The saturation field of the spin-1 Heisenberg bond-alternating chain

Each cell n ∈ ℤ has spins aₙ and bₙ of length 1 (ħ = 1), and

H = H₀ − h Sᶻ_total, with H₀ = Σₙ [aₙ·bₙ + 0.5 bₙ·aₙ₊₁].

Bracket h_sat, the least h at which the polarized state is a ground state.

Upper bounds are rounded up.

The polarized state has ⟨H₀⟩ = 1 + 0.5 × 1 = 1.5 per cell. A magnon (one spin lowered by a step) of momentum k costs an eigenvalue of h + T, where the Hermitian matrix T has

T_aa = −1.5, T_bb = −1.5, T_ab = 1 + 0.5 e^(−ik).

With u = cos k, det(h + T) = h² − 3h − u + 1. This is h(h − 3) at k = 0 and (h − 2)(h − 1) at k = π. Over all k, the largest root in h occurs at k = 0. Below it a magnon lowers the energy, so h_sat ≥ h₁ = 3, where det(h + T) = −(u − 1).

For each spin let ν = s − Sᶻ and β = S⁺/√(2s). Then, summing the quadratic form over sites, H = const + β†(h + T)β + V, with

V = Σₙ [ν(aₙ)ν(bₙ) + 0.5 ν(bₙ)ν(aₙ₊₁) + (h − 1.5) ν(aₙ)(ν(aₙ) − 1)/2 + (h − 1.5) ν(bₙ)(ν(bₙ) − 1)/2].

At h = 3, with |A|² = A†A, β†(h + T)β = Σₙ [(1/2) |a⁺ₙ + b⁺ₙ|² + (1/4) |b⁺ₙ + a⁺ₙ₊₁|²]. Every part is nonnegative at h₁, so h_sat = h₁ exactly.

For comparison, H is the sum of the translates of

K = a₁·b₁ + (1/2) b₁·a₂ − h[(1/2) (aᶻ₁ + aᶻ₂) + bᶻ₁],

whose polarized state lies below all its states with 1, 2, 3 and 4 magnons beyond h ≈ 3.281, 2.656, 2.115 and 1.758 respectively (no larger number needs more than the highest of these), so h_sat ≤ 3.281. Adding to K the best terms that cancel between translates gives 3.00001.

With coupling g on bₙ·aₙ₊₁, the cluster a₁…a₃ confirms each h₁ as h_sat to 0.00001:

g | h₁ | reached at
−0.5 | 2 | k = π
0.25 | 2.5 | k = 0
0.75 | 3.5 | k = 0
1 | 4 | k = 0
1.5 | 5 | k = 0
2 | 6 | k = 0